# Selected configuration interaction with a rigorous bound on everything left out: 6 electrons in 6 orbitals of ZnCH₃⁻

ZnCH₃⁻. Its heavy atoms lie along y. Bond lengths in Å: C–H4 1.10. We keep 6 electrons in 6 localized RHF/def2-SVP orbitals, and freeze the other 34. Filled in the mean field: 1 = dxy(Zn), 2 = σ(C–H4), 3 = s(Zn). Empty: 4 = px(Zn), 5 = pz(Zn), 6 = σ*(C–H4). The exchange integrals (pq|pq) listed below are rounded up, to keep the repulsion positive.

H = Σ h_pq E_pq + ½ Σ (pq|rs) (E_pq E_rs − δ_qr E_ps), where E_pq = a†_p↑ a_q↑ + a†_p↓ a_q↓. It is defined by these rounded integrals, in units of 10 millihartree, with h_pq = h_qp and (pq|rs) = (qp|rs) = (rs|pq). Any others are zero.
h11 = −281, h22 = −188, h33 = −134, h44 = −133, h55 = −131, h66 = −103, h14 = −2, h16 = 1, h24 = 1, h25 = −2, h26 = −6, h34 = −1, h35 = 2, h36 = −1, h45 = 1, h46 = −1, h56 = 2
(11|11) = 114, (11|22) = 22, (11|33) = 35, (11|44) = 41, (11|55) = 40, (11|66) = 23, (22|22) = 67, (22|33) = 17, (22|44) = 21, (22|55) = 21, (22|66) = 62, (33|33) = 28, (33|44) = 29, (33|55) = 29, (33|66) = 17, (44|44) = 35, (44|55) = 31, (44|66) = 21, (55|55) = 35, (55|66) = 22, (66|66) = 63
(13|13) = 1, (14|14) = 1, (16|16) = 1, (23|23) = 1, (24|24) = 1, (25|25) = 1, (26|26) = 15, (34|34) = 6, (35|35) = 6, (36|36) = 1, (45|45) = 3, (46|46) = 1, (56|56) = 1
(11|14) = 1, (11|16) = −1, (11|24) = 1, (11|25) = −1, (11|26) = 3, (11|36) = 1, (22|14) = 1, (22|23) = −1, (22|24) = −3, (22|25) = 5, (22|26) = −1, (22|34) = 1, (22|35) = −1, (22|36) = −1, (33|14) = −1, (33|25) = −1, (33|26) = 1, (33|36) = 1, (44|25) = −1, (44|26) = 2, (44|36) = 1, (55|25) = −1, (55|26) = 2, (55|36) = 1, (66|14) = 1, (66|23) = −1, (66|24) = −2, (66|25) = 4, (66|35) = −1, (66|36) = −1
(13|34) = −1, (26|35) = 1, (26|46) = −1, (26|56) = 2

Proved bounds are rounded outwards, and the gaps between them come from the printed numbers. Means, estimates and other approximate numbers below are rounded one at a time, so a list of them can miss its exact total in the last digit, and one that shows as zero may just be small.

Let E be the lowest energy of 6 electrons with total spin 0. Diagonalizing H among a few configurations gives an upper bound, and second-order perturbation theory estimates what the others add. The aim is to turn that estimate into a lower bound, without using any matrix element between two of the others. Write n1 = E_11, T12 = E_12 + E_21 and so on.

## A cheap bound that depends only on the occupations

Let δn = n − (2, 2, 2, 0, 0, 0), and let X_pq be δn_p for p = q and T_pq for p < q. Let W = ½ Σ (pq|rs) X_pq X_rs, summed over p ≤ q and r ≤ s. Then H − W is a one-electron operator, which is h plus the mean field's Hartree potential, less its Hartree energy and the self-interaction ½ Σ (pr|rq) E_pq:
H − W = −737 + 2.5 δn1 − 18.5 δn2 + 4.5 δn3 + 25.5 δn4 + 26 δn5 + 60 δn6 − 0.5 T16 − 1.5 T23 − T24 + T25 + 0.5 T26 + T34 + T36 + T45 − T46 + 2 T56
Completing the square on each T in W leaves a screened repulsion between the δn alone. Rounded, with its diagonal lowered until an exact Cholesky factorization shows that W − W′ is a sum of squares, it is
W′ = 53 δn1² + 14 δn2² + 11.5 δn3² + 15.5 δn4² + 15.5 δn5² + 19 δn6² + 30 δn1 δn2 + 34 δn1 δn3 + 38 δn1 δn4 + 37 δn1 δn5 + 29 δn1 δn6 + 24 δn2 δn3 + 27 δn2 δn4 + 27 δn2 δn5 + 33 δn2 δn6 + 27 δn3 δn4 + 27 δn3 δn5 + 23 δn3 δn6 + 29 δn4 δn5 + 26 δn4 δn6 + 27 δn5 δn6
Squaring a_p ± a_q and its adjoint shows that ±T_pq is at most n_p + n_q, at most 4 − n_p − n_q, and so at most 2. Bound each T in H − W by the first of these if the mean field puts fewer than two electrons in p and q, by the second if it puts more, and otherwise by 2. Then H ≥ M, where
M = −747 + 2.5 δn1 − 17 δn2 + 6 δn3 + 23.5 δn4 + 23 δn5 + 57 δn6 + W′

From here on, write the occupations in a row, and measure energies from that of the mean-field determinant 222000, which is −705. M is −42 there, so it is a poor bound by itself. But it is positive for most occupations, and only six of the 141 ways to occupy the orbitals with this spin have M ≤ 0:
222000: −42, 221100: −24.5, 221010: −25, 220200: −7, 220110: −9.5, 220020: −8

## Completing the square on the coupling

Let P project on some chosen occupations, with all their spin couplings, and Q on the rest. Take an energy L below the M of all the rest, and let D = Q (M − L) Q and C = Q H P. Then
H − L = (D + C)† D⁻¹ (D + C) + Q (H − M) Q + [P (H − L) P − C† D⁻¹ C].
The first two terms are nonnegative, so E ≥ L whenever the small matrix in brackets is. That matrix is second-order perturbation theory, with M in its denominators in place of the true energies. In each round below, the matrix in brackets was checked to be positive in exact arithmetic, and the upper bound, which is the lowest eigenvalue of PHP rounded up, was checked too. We stop if the two bounds differ by less than 1 millihartree plus 12% of the upper bound's size. Start with P as the occupations just listed.

## Round 1

P has six states. The upper bound is −1.38, and the highest L that works is −4.02. The lowest eigenvector x of the matrix in brackets has its main weights of about 0.98 on 222000.
For the main occupations outside P, the table shows the length v of the part of Hx that has them, the mean energy H̄ of that part, and how much it lowers the energy of x in perturbation theory and in the bound. The table has up to ten of them, those for which its last column is largest.

| occupations | v | H̄ | M | v²/(H̄ − L) | v²/(M − L) |
| --- | --- | --- | --- | --- | --- |
| 220002 | 0.77 | 201.0 | 90 | 0.00 | 0.01 |
| 212010 | 1.40 | 67.0 | 0.5 | 0.03 | 0.43 |
| 212001 | 1.39 | 96.0 | 32 | 0.02 | 0.05 |
| 211011 | 1.76 | 126.0 | 50 | 0.02 | 0.06 |
| 202200 | 0.88 | 190.0 | 49 | 0.00 | 0.01 |
| 202020 | 0.88 | 192.0 | 48 | 0.00 | 0.01 |
| 202002 | 14.81 | 168.0 | 106 | 1.28 | 1.99 |
| 200202 | 1.63 | 217.0 | 141 | 0.01 | 0.02 |
| 200022 | 1.57 | 223.0 | 144 | 0.01 | 0.02 |
| 022200 | 0.88 | 177.0 | 122 | 0.00 | 0.01 |

Summed over everything outside P, with unrounded values, the energy of x is lowered by about 1.40 in perturbation theory and by 2.64 in the bound.
In the table, the difference is largest for 212010 and 202002, so move those into P.

## Round 2

P has eight states. The upper bound is −2.70, and the highest L that works is −2.92. The lowest eigenvector x of the matrix in brackets has its main weights of about 0.97 on 222000.

Summed over everything outside P, with unrounded values, the energy of x is lowered by about 0.10 in perturbation theory and by 0.21 in the bound.
The two bounds are now close, so stop here.

## Result

So −707.92 ≤ E ≤ −707.70 is proved for this Hamiltonian. The window is 0.22 wide (about 2.2 millihartree), against the 2.7 by which the upper bound lies below the mean-field determinant. Diagonalizing in floating point gives E ≈ −707.80, which isn't part of the proof.

# The same method for 6 electrons in 5 orbitals of the cyanomethyl anion with the three bonds at C3 in one plane

The cyanomethyl anion (C₂H₂N⁻, SMILES N#C[CH2-], with its heavy atoms numbered from the left), with the three bonds at C3 in one plane. Bond lengths in Å: C2–C3 1.35; C3–H5 1.09. We keep 6 electrons in 5 delocalized RHF/cc-pVDZ orbitals, named by their main parts, and freeze the other 16. Filled in the mean field: 1 = σ(C2–C3) + σ(C3–H5), 2 = σ(C2–C3) − σ(C3–H5), 3 = π(C2–C3). Empty: 4 = σ*(C3–H5), 5 = σ*(C2–C3). The exchange integrals (pq|pq) listed below are rounded up, to keep the repulsion positive.

H = Σ h_pq E_pq + ½ Σ (pq|rs) (E_pq E_rs − δ_qr E_ps), where E_pq = a†_p↑ a_q↑ + a†_p↓ a_q↓. It is defined by these rounded integrals, in millihartree, with h_pq = h_qp and (pq|rs) = (qp|rs) = (rs|pq). Any others are zero.
h11 = −3116, h22 = −2649, h33 = −2298, h44 = −1893, h55 = −1858, h12 = −48, h13 = −8, h14 = −203, h15 = 189, h23 = −3, h24 = 290, h25 = 77, h34 = 2, h35 = −3, h45 = 41
(11|11) = 662, (11|22) = 480, (11|33) = 483, (11|44) = 472, (11|55) = 637, (22|22) = 581, (22|33) = 424, (22|44) = 580, (22|55) = 474, (33|33) = 472, (33|44) = 429, (33|55) = 493, (44|44) = 633, (44|55) = 465, (55|55) = 685
(12|12) = 103, (13|13) = 65, (14|14) = 49, (15|15) = 109, (23|23) = 22, (24|24) = 125, (25|25) = 54, (34|34) = 24, (35|35) = 25, (45|45) = 34
(11|12) = 78, (11|13) = 2, (11|14) = 44, (11|15) = −11, (11|24) = −83, (11|25) = 18, (11|35) = −1, (11|45) = −46, (22|12) = −66, (22|13) = 1, (22|14) = 24, (22|15) = −42, (22|23) = 1, (22|24) = −1, (22|25) = −25, (22|35) = 1, (22|45) = 22, (33|12) = 17, (33|13) = 3, (33|14) = 47, (33|15) = −47, (33|23) = 1, (33|24) = −77, (33|25) = −26, (33|45) = −7, (44|12) = −87, (44|13) = 2, (44|14) = 41, (44|15) = −73, (44|23) = 2, (44|24) = 9, (44|25) = −29, (44|35) = 2, (44|45) = 21, (55|12) = 92, (55|14) = 36, (55|15) = −10, (55|24) = −109, (55|25) = −6, (55|34) = −1, (55|35) = −1, (55|45) = −27
(12|14) = −16, (12|15) = 36, (12|23) = −1, (12|24) = −39, (12|25) = 17, (12|35) = −2, (12|45) = −23, (13|14) = 1, (13|15) = −2, (13|23) = −2, (13|24) = −1, (13|25) = −2, (13|34) = 23, (13|35) = −18, (13|45) = 1, (14|15) = −36, (14|24) = −50, (14|25) = −15, (14|35) = 1, (14|45) = −12, (15|23) = −1, (15|24) = 10, (15|25) = 53, (15|34) = 1, (15|35) = −2, (15|45) = −15, (23|34) = −14, (23|35) = 1, (24|25) = 25, (24|34) = 1, (24|45) = 10, (25|35) = −1, (25|45) = −29, (34|35) = −10

Let E be the lowest energy of 6 electrons with total spin 0.

## A cheap bound that depends only on the occupations

Let δn = n − (2, 2, 2, 0, 0), and let X_pq be δn_p for p = q and T_pq for p < q. Let W = ½ Σ (pq|rs) X_pq X_rs, summed over p ≤ q and r ≤ s. Then H − W is a one-electron operator, which is h plus the mean field's Hartree potential, less its Hartree energy and the self-interaction ½ Σ (pr|rq) E_pq:
H − W = −9629 − 360 δn1 − 121.5 δn2 + 156 δn3 + 636.5 δn4 + 896.5 δn5 + 3.5 T12 + 3 T13 + 6 T15 − 6.5 T24 + 3 T25 + 1.5 T34 − 1.5 T35 − 7.5 T45
Completing the square on each T in W leaves a screened repulsion between the δn alone. Rounded, with its diagonal lowered until an exact Cholesky factorization shows that W − W′ is a sum of squares, it is
W′ = 256.5 δn1² + 262 δn2² + 200.5 δn3² + 256.5 δn4² + 267.5 δn5² + 511 δn1 δn2 + 408 δn1 δn3 + 490 δn1 δn4 + 502 δn1 δn5 + 410 δn2 δn3 + 504 δn2 δn4 + 508 δn2 δn5 + 401 δn3 δn4 + 412 δn3 δn5 + 502 δn4 δn5
Squaring a_p ± a_q and its adjoint shows that ±T_pq is at most n_p + n_q, at most 4 − n_p − n_q, and so at most 2. Bound each T in H − W by the first of these if the mean field puts fewer than two electrons in p and q, by the second if it puts more, and otherwise by 2. Then H ≥ M, where
M = −9666 − 353.5 δn1 − 118 δn2 + 159 δn3 + 629 δn4 + 889 δn5 + W′

From here on, write the occupations in a row, and measure energies from that of the mean-field determinant 22200, which is −9243. M is −423 there, so it is a poor bound by itself. But it is positive for most occupations, and only one of the 45 ways to occupy the orbitals with this spin has M ≤ 0:
22200: −423

## Completing the square on the coupling

In each round below, the matrix in brackets was checked to be positive in exact arithmetic, and the upper bound, which is the lowest eigenvalue of PHP rounded up, was checked too. Start with P as the occupations just listed.

## Round 1

P has one state. The upper bound is 0.0, and the highest L that works is −33.4. The lowest eigenvector x of the matrix in brackets has its main weights of about 1.00 on 22200.

| occupations | v | H̄ | M | v²/(H̄ − L) | v²/(M − L) |
| --- | --- | --- | --- | --- | --- |
| 22020 | 24.0 | 1377 | 741 | 0.4 | 0.7 |
| 20220 | 125.0 | 1656 | 1129 | 9.2 | 13.4 |
| 20211 | 35.4 | 1954 | 1381 | 0.6 | 0.9 |
| 20202 | 54.0 | 2572 | 1677 | 1.1 | 1.7 |
| 11220 | 70.7 | 2109 | 1374 | 2.3 | 3.6 |
| 11211 | 43.6 | 2238 | 1618 | 0.8 | 1.2 |
| 11202 | 75.0 | 2614 | 1906 | 2.1 | 2.9 |
| 02220 | 49.0 | 2639 | 1634 | 0.9 | 1.4 |
| 02211 | 50.9 | 2526 | 1870 | 1.0 | 1.4 |
| 02202 | 109.0 | 2733 | 2150 | 4.3 | 5.4 |

Summed over everything outside P, with unrounded values, the energy of x is lowered by about 23.4 in perturbation theory and by 33.3 in the bound.
In the table, the difference is largest for 20220, 11220 and 02202, so move those into P.

## Round 2

P has four states. The upper bound is −16.4, and the highest L that works is −27.1. The lowest eigenvector x of the matrix in brackets has its main weights of about 0.99 on 22200.

| occupations | v | H̄ | M | v²/(H̄ − L) | v²/(M − L) |
| --- | --- | --- | --- | --- | --- |
| 22020 | 22.2 | 1377 | 741 | 0.4 | 0.6 |
| 22011 | 14.1 | 1407 | 979 | 0.1 | 0.2 |
| 22002 | 22.3 | 1757 | 1261 | 0.3 | 0.4 |
| 20211 | 36.2 | 1954 | 1381 | 0.7 | 0.9 |
| 20202 | 47.2 | 2572 | 1677 | 0.9 | 1.3 |
| 11211 | 39.3 | 2210 | 1618 | 0.7 | 0.9 |
| 11202 | 78.9 | 2614 | 1906 | 2.4 | 3.2 |
| 02220 | 51.1 | 2639 | 1634 | 1.0 | 1.6 |
| 02211 | 50.1 | 2526 | 1870 | 1.0 | 1.3 |
| 00222 | 15.8 | 4317 | 3762 | 0.1 | 0.1 |

Summed over everything outside P, with unrounded values, the energy of x is lowered by about 7.4 in perturbation theory and by 10.6 in the bound.
In the table, the difference is largest for 22020, 20211, 20202, 11211, 11202, 02220 and 02211, so move those into P.

## Round 3

P has twelve states. The upper bound is −23.5, and the highest L that works is −24.3. The lowest eigenvector x of the matrix in brackets has its main weights of about 0.99 on 22200.

Summed over everything outside P, with unrounded values, the energy of x is lowered by about 0.5 in perturbation theory and by 0.8 in the bound.
The two bounds are now close, so stop here.

## Result

So −9267.3 ≤ E ≤ −9266.5 is proved for this Hamiltonian. The window is 0.8 millihartree wide, against the 23.5 by which the upper bound lies below the mean-field determinant. Diagonalizing in floating point gives E ≈ −9267.1, which isn't part of the proof.

# The same method for 6 electrons in 5 orbitals of the cyanomethyl anion with the three bonds at C3 each 16° out of plane

The cyanomethyl anion (C₂H₂N⁻, SMILES N#C[CH2-], with its heavy atoms numbered from the left), with the three bonds at C3 each 16° out of plane. Bond lengths in Å: C2–C3 1.35; C3–H5 1.09. We keep 6 electrons in 5 delocalized RHF/cc-pVDZ orbitals, named by their main parts, and freeze the other 16. Filled in the mean field: 1 = σ(C2–C3) + σ(C3–H5), 2 = σ(C2–C3) − σ(C3–H5), 3 = sp(C3). Empty: 4 = σ*(C3–H5), 5 = σ*(C2–C3). The exchange integrals (pq|pq) listed below are rounded up, to keep the repulsion positive.

H = Σ h_pq E_pq + ½ Σ (pq|rs) (E_pq E_rs − δ_qr E_ps), where E_pq = a†_p↑ a_q↑ + a†_p↓ a_q↓. It is defined by these rounded integrals, in units of 5 millihartree, with h_pq = h_qp and (pq|rs) = (qp|rs) = (rs|pq). Any others are zero.
h11 = −624, h22 = −528, h33 = −461, h44 = −378, h55 = −374, h12 = −9, h13 = 2, h14 = −38, h15 = 44, h24 = 57, h25 = 8, h34 = 5, h35 = 2, h45 = 4
(11|11) = 132, (11|22) = 98, (11|33) = 94, (11|44) = 94, (11|55) = 128, (22|22) = 115, (22|33) = 85, (22|44) = 115, (22|55) = 95, (33|33) = 98, (33|44) = 86, (33|55) = 97, (44|44) = 127, (44|55) = 93, (55|55) = 137
(12|12) = 22, (13|13) = 13, (14|14) = 9, (15|15) = 23, (23|23) = 5, (24|24) = 25, (25|25) = 10, (34|34) = 6, (35|35) = 7, (45|45) = 6
(11|12) = 15, (11|13) = −4, (11|14) = 10, (11|15) = −4, (11|24) = −15, (11|25) = 6, (11|34) = −3, (11|35) = −4, (11|45) = −6, (22|12) = −12, (22|13) = −2, (22|14) = 4, (22|15) = −9, (22|23) = 1, (22|24) = −1, (22|25) = −4, (22|34) = 3, (22|35) = 3, (22|45) = 1, (33|12) = 3, (33|13) = 5, (33|14) = 8, (33|15) = −11, (33|23) = −2, (33|24) = −16, (33|25) = −5, (33|34) = −1, (33|35) = −2, (33|45) = 1, (44|12) = −18, (44|13) = −2, (44|14) = 6, (44|15) = −16, (44|23) = 2, (44|24) = 1, (44|25) = −6, (44|34) = 3, (44|35) = 4, (44|45) = 1, (55|12) = 18, (55|13) = −2, (55|14) = 9, (55|15) = −3, (55|23) = −1, (55|24) = −21, (55|25) = 3, (55|34) = −4, (55|35) = −4, (55|45) = −2
(12|14) = −2, (12|15) = 8, (12|24) = −7, (12|25) = 4, (12|34) = −4, (12|35) = −4, (13|14) = −1, (13|15) = −3, (13|23) = −1, (13|24) = −3, (13|25) = −3, (13|34) = 2, (13|35) = −3, (13|45) = 3, (14|15) = −5, (14|23) = −2, (14|24) = −10, (14|34) = −1, (14|35) = 2, (14|45) = −3, (15|23) = −1, (15|24) = 4, (15|25) = 10, (15|34) = 2, (15|35) = −2, (23|24) = 3, (23|25) = 1, (23|34) = −2, (24|25) = 4, (24|34) = 3, (24|45) = −1, (25|35) = −2, (25|45) = −5, (34|45) = 1

Let E be the lowest energy of 6 electrons with total spin 0.

## A cheap bound that depends only on the occupations

Let δn = n − (2, 2, 2, 0, 0), and let X_pq be δn_p for p = q and T_pq for p < q. Let W = ½ Σ (pq|rs) X_pq X_rs, summed over p ≤ q and r ≤ s. Then H − W is a one-electron operator, which is h plus the mean field's Hartree potential, less its Hartree energy and the self-interaction ½ Σ (pr|rq) E_pq:
H − W = −1933 − 75.5 δn1 − 20.5 δn2 + 28.5 δn3 + 125.5 δn4 + 174.5 δn5 + 2 T12 + T13 + 0.5 T14 + 0.5 T15 − 2 T23 − 2.5 T24 − T25 + T34 − 0.5 T35 − 3 T45
Completing the square on each T in W leaves a screened repulsion between the δn alone. Rounded, with its diagonal lowered until an exact Cholesky factorization shows that W − W′ is a sum of squares, it is
W′ = 47 δn1² + 50.5 δn2² + 40 δn3² + 49 δn4² + 46.5 δn5² + 97 δn1 δn2 + 78 δn1 δn3 + 93 δn1 δn4 + 92 δn1 δn5 + 81 δn2 δn3 + 97 δn2 δn4 + 94 δn2 δn5 + 79 δn3 δn4 + 78 δn3 δn5 + 93 δn4 δn5
Squaring a_p ± a_q and its adjoint shows that ±T_pq is at most n_p + n_q, at most 4 − n_p − n_q, and so at most 2. Bound each T in H − W by the first of these if the mean field puts fewer than two electrons in p and q, by the second if it puts more, and otherwise by 2. Then H ≥ M, where
M = −1945 − 72.5 δn1 − 16.5 δn2 + 31.5 δn3 + 122.5 δn4 + 171.5 δn5 + W′

From here on, write the occupations in a row, and measure energies from that of the mean-field determinant 22200, which is −1853. M is −92 there, so it is a poor bound by itself. But it is positive for most occupations, and only one of the 45 ways to occupy the orbitals with this spin has M ≤ 0:
22200: −92

## Completing the square on the coupling

In each round below, the matrix in brackets was checked to be positive in exact arithmetic, and the upper bound, which is the lowest eigenvalue of PHP rounded up, was checked too. Start with P as the occupations just listed.

## Round 1

P has one state. The upper bound is 0.00, and the highest L that works is −8.16. The lowest eigenvector x of the matrix in brackets has its main weights of about 1.00 on 22200.

| occupations | v | H̄ | M | v²/(H̄ − L) | v²/(M − L) |
| --- | --- | --- | --- | --- | --- |
| 22110 | 2.83 | 121.0 | 9 | 0.06 | 0.47 |
| 22020 | 6.00 | 283.0 | 130 | 0.12 | 0.26 |
| 22002 | 7.00 | 359.0 | 222 | 0.13 | 0.21 |
| 20220 | 25.00 | 324.0 | 196 | 1.88 | 3.06 |
| 20202 | 10.00 | 492.0 | 296 | 0.20 | 0.33 |
| 11220 | 14.14 | 424.0 | 252.5 | 0.46 | 0.77 |
| 11211 | 8.00 | 465.5 | 298 | 0.14 | 0.21 |
| 11202 | 14.14 | 513.0 | 348.5 | 0.38 | 0.56 |
| 02220 | 9.00 | 531.0 | 310 | 0.15 | 0.25 |
| 02202 | 23.00 | 541.0 | 402 | 0.96 | 1.29 |

Summed over everything outside P, with unrounded values, the energy of x is lowered by about 4.91 in perturbation theory and by 8.16 in the bound.
In the table, the difference is largest for 22110, 20220, 11220 and 02202, so move those into P.

## Round 2

P has five states. The upper bound is −3.53, and the highest L that works is −5.93. The lowest eigenvector x of the matrix in brackets has its main weights of about 0.99 on 22200.

| occupations | v | H̄ | M | v²/(H̄ − L) | v²/(M − L) |
| --- | --- | --- | --- | --- | --- |
| 22020 | 5.35 | 283.0 | 130 | 0.10 | 0.21 |
| 22002 | 6.44 | 359.0 | 222 | 0.11 | 0.18 |
| 21210 | 2.53 | 181.0 | 49.5 | 0.03 | 0.12 |
| 21120 | 3.81 | 287.0 | 153.5 | 0.05 | 0.09 |
| 20211 | 5.65 | 375.0 | 243.5 | 0.08 | 0.13 |
| 20202 | 8.61 | 492.0 | 296 | 0.15 | 0.25 |
| 11211 | 6.76 | 466.0 | 298 | 0.10 | 0.15 |
| 11202 | 15.01 | 513.0 | 348.5 | 0.43 | 0.64 |
| 02220 | 9.30 | 531.0 | 310 | 0.16 | 0.27 |
| 02211 | 7.06 | 503.0 | 353.5 | 0.10 | 0.14 |

Summed over everything outside P, with unrounded values, the energy of x is lowered by about 1.46 in perturbation theory and by 2.40 in the bound.
In the table, the difference is largest for 22020, 22002, 21210, 21120, 20211, 20202, 11211, 11202, 02220 and 02211, so move those into P.

## Round 3

P has 16 states. The upper bound is −4.89, and the highest L that works is −5.16. The lowest eigenvector x of the matrix in brackets has its main weights of about 0.99 on 22200.

Summed over everything outside P, with unrounded values, the energy of x is lowered by about 0.16 in perturbation theory and by 0.26 in the bound.
The two bounds are now close, so stop here.

## Result

So −1858.16 ≤ E ≤ −1857.89 is proved for this Hamiltonian. The window is 0.27 wide (about 1.4 millihartree), against the 4.89 by which the upper bound lies below the mean-field determinant. Diagonalizing in floating point gives E ≈ −1858.06, which isn't part of the proof.

# The same method for 6 electrons in 5 orbitals of the cyanomethyl anion with the three bonds at C3 each 24° out of plane

The cyanomethyl anion (C₂H₂N⁻, SMILES N#C[CH2-], with its heavy atoms numbered from the left), with the three bonds at C3 each 24° out of plane. Bond lengths in Å: C2–C3 1.35; C3–H5 1.09. We keep 6 electrons in 5 delocalized RHF/cc-pVDZ orbitals, named by their main parts, and freeze the other 16. Filled in the mean field: 1 = σ(C2–C3) + σ(C3–H5), 2 = σ(C2–C3) − σ(C3–H5), 3 = sp(C3). Empty: 4 = σ*(C3–H5), 5 = σ*(C2–C3). The exchange integrals (pq|pq) listed below are rounded up, to keep the repulsion positive.

H = Σ h_pq E_pq + ½ Σ (pq|rs) (E_pq E_rs − δ_qr E_ps), where E_pq = a†_p↑ a_q↑ + a†_p↓ a_q↓. It is defined by these rounded integrals, in units of 5 millihartree, with h_pq = h_qp and (pq|rs) = (qp|rs) = (rs|pq). Any others are zero.
h11 = −626, h22 = −526, h33 = −463, h44 = −380, h55 = −375, h12 = −8, h13 = 4, h14 = −35, h15 = 50, h24 = 55, h25 = 2, h34 = 7, h35 = 3, h45 = 1
(11|11) = 133, (11|22) = 99, (11|33) = 92, (11|44) = 95, (11|55) = 128, (22|22) = 113, (22|33) = 85, (22|44) = 113, (22|55) = 96, (33|33) = 101, (33|44) = 88, (33|55) = 96, (44|44) = 125, (44|55) = 94, (55|55) = 136
(12|12) = 22, (13|13) = 12, (14|14) = 8, (15|15) = 24, (23|23) = 5, (24|24) = 25, (25|25) = 10, (34|34) = 7, (35|35) = 7, (45|45) = 6
(11|12) = 14, (11|13) = −5, (11|14) = 10, (11|15) = −5, (11|23) = 1, (11|24) = −12, (11|25) = 8, (11|34) = −4, (11|35) = −5, (11|45) = −2, (22|12) = −11, (22|13) = −3, (22|14) = 3, (22|15) = −9, (22|23) = 1, (22|24) = −2, (22|25) = −2, (22|34) = 4, (22|35) = 2, (22|45) = −2, (33|12) = 2, (33|13) = 6, (33|14) = 6, (33|15) = −12, (33|23) = −3, (33|24) = −16, (33|25) = −4, (33|34) = −3, (33|35) = −1, (33|45) = 3, (44|12) = −17, (44|13) = −2, (44|14) = 4, (44|15) = −16, (44|23) = 2, (44|24) = −1, (44|25) = −6, (44|34) = 4, (44|35) = 4, (44|45) = −3, (55|12) = 18, (55|13) = −4, (55|14) = 10, (55|15) = −5, (55|23) = −1, (55|24) = −18, (55|25) = 6, (55|34) = −6, (55|35) = −4, (55|45) = 1
(12|15) = 8, (12|24) = −7, (12|25) = 5, (12|34) = −6, (12|35) = −5, (12|45) = 4, (13|14) = −1, (13|15) = −3, (13|23) = −1, (13|24) = −5, (13|25) = −4, (13|34) = 1, (13|35) = −2, (13|45) = 3, (14|15) = −4, (14|23) = −2, (14|24) = −9, (14|25) = 2, (14|35) = 2, (14|45) = −3, (15|23) = −2, (15|24) = 7, (15|25) = 10, (15|34) = 2, (15|35) = −3, (15|45) = 2, (23|24) = 4, (23|25) = 1, (23|34) = −2, (23|35) = −1, (23|45) = −1, (24|25) = 2, (24|34) = 4, (24|35) = −1, (24|45) = −4, (25|34) = −1, (25|35) = −2, (25|45) = −3, (34|35) = 1, (34|45) = −1, (35|45) = −1

Let E be the lowest energy of 6 electrons with total spin 0.

## A cheap bound that depends only on the occupations

Let δn = n − (2, 2, 2, 0, 0), and let X_pq be δn_p for p = q and T_pq for p < q. Let W = ½ Σ (pq|rs) X_pq X_rs, summed over p ≤ q and r ≤ s. Then H − W is a one-electron operator, which is h plus the mean field's Hartree potential, less its Hartree energy and the self-interaction ½ Σ (pr|rq) E_pq:
H − W = −1938 − 77.5 δn1 − 19.5 δn2 + 27 δn3 + 126.5 δn4 + 173.5 δn5 + 0.5 T12 + T13 − 2 T14 + 3 T15 − 2 T23 − T24 + 2.5 T25 − 0.5 T34 − T35 + 0.5 T45
Completing the square on each T in W leaves a screened repulsion between the δn alone. Rounded, with its diagonal lowered until an exact Cholesky factorization shows that W − W′ is a sum of squares, it is
W′ = 45 δn1² + 48 δn2² + 40 δn3² + 50 δn4² + 46.5 δn5² + 93 δn1 δn2 + 76 δn1 δn3 + 92 δn1 δn4 + 88 δn1 δn5 + 81 δn2 δn3 + 96 δn2 δn4 + 93 δn2 δn5 + 82 δn3 δn4 + 78 δn3 δn5 + 95 δn4 δn5
Squaring a_p ± a_q and its adjoint shows that ±T_pq is at most n_p + n_q, at most 4 − n_p − n_q, and so at most 2. Bound each T in H − W by the first of these if the mean field puts fewer than two electrons in p and q, by the second if it puts more, and otherwise by 2. Then H ≥ M, where
M = −1958 − 76 δn1 − 17 δn2 + 30 δn3 + 126 δn4 + 173 δn5 + W′

From here on, write the occupations in a row, and measure energies from that of the mean-field determinant 22200, which is −1857. M is −101 there, so it is a poor bound by itself. But it is positive for most occupations, and only one of the 45 ways to occupy the orbitals with this spin has M ≤ 0:
22200: −101

## Completing the square on the coupling

In each round below, the matrix in brackets was checked to be positive in exact arithmetic, and the upper bound, which is the lowest eigenvalue of PHP rounded up, was checked too. Start with P as the occupations just listed.

## Round 1

P has one state. The upper bound is 0.00, and the highest L that works is −8.19. The lowest eigenvector x of the matrix in brackets has its main weights of about 1.00 on 22200.

| occupations | v | H̄ | M | v²/(H̄ − L) | v²/(M − L) |
| --- | --- | --- | --- | --- | --- |
| 22020 | 7.00 | 282.0 | 123 | 0.17 | 0.37 |
| 22002 | 7.00 | 365.0 | 219 | 0.13 | 0.22 |
| 21120 | 5.66 | 286.0 | 151 | 0.11 | 0.20 |
| 20220 | 25.00 | 324.0 | 193 | 1.88 | 3.11 |
| 20202 | 10.00 | 477.0 | 285 | 0.21 | 0.34 |
| 11220 | 12.73 | 424.0 | 254 | 0.37 | 0.62 |
| 11211 | 12.49 | 467.6 | 299.5 | 0.33 | 0.51 |
| 11202 | 14.14 | 508.0 | 348 | 0.39 | 0.56 |
| 02220 | 8.00 | 528.0 | 315 | 0.12 | 0.20 |
| 02202 | 24.00 | 543.0 | 411 | 1.05 | 1.37 |

Summed over everything outside P, with unrounded values, the energy of x is lowered by about 5.04 in perturbation theory and by 8.19 in the bound.
In the table, the difference is largest for 20220 and 02202, so move those into P.

## Round 2

P has three states. The upper bound is −2.96, and the highest L that works is −6.85. The lowest eigenvector x of the matrix in brackets has its main weights of about 0.99 on 22200.

| occupations | v | H̄ | M | v²/(H̄ − L) | v²/(M − L) |
| --- | --- | --- | --- | --- | --- |
| 22110 | 1.86 | 123.0 | 3 | 0.03 | 0.35 |
| 22101 | 3.00 | 167.0 | 50.5 | 0.05 | 0.16 |
| 22020 | 6.57 | 282.0 | 123 | 0.15 | 0.33 |
| 22002 | 6.45 | 365.0 | 219 | 0.11 | 0.18 |
| 21120 | 5.52 | 286.0 | 151 | 0.10 | 0.19 |
| 20202 | 8.52 | 477.0 | 285 | 0.15 | 0.25 |
| 11220 | 14.25 | 424.0 | 254 | 0.47 | 0.78 |
| 11211 | 11.55 | 465.8 | 299.5 | 0.28 | 0.44 |
| 11202 | 14.83 | 508.0 | 348 | 0.43 | 0.62 |
| 02220 | 5.95 | 528.0 | 315 | 0.07 | 0.11 |

Summed over everything outside P, with unrounded values, the energy of x is lowered by about 2.12 in perturbation theory and by 3.88 in the bound.
In the table, the difference is largest for 22110, 22101, 22020, 22002, 21120, 20202, 11220, 11211 and 11202, so move those into P.

## Round 3

P has 13 states. The upper bound is −4.80, and the highest L that works is −5.42. The lowest eigenvector x of the matrix in brackets has its main weights of about 0.99 on 22200.

Summed over everything outside P, with unrounded values, the energy of x is lowered by about 0.39 in perturbation theory and by 0.62 in the bound.
The two bounds are now close, so stop here.

## Result

So −1862.42 ≤ E ≤ −1861.80 is proved for this Hamiltonian. The window is 0.62 wide (about 3.1 millihartree), against the 4.8 by which the upper bound lies below the mean-field determinant. Diagonalizing in floating point gives E ≈ −1862.19, which isn't part of the proof.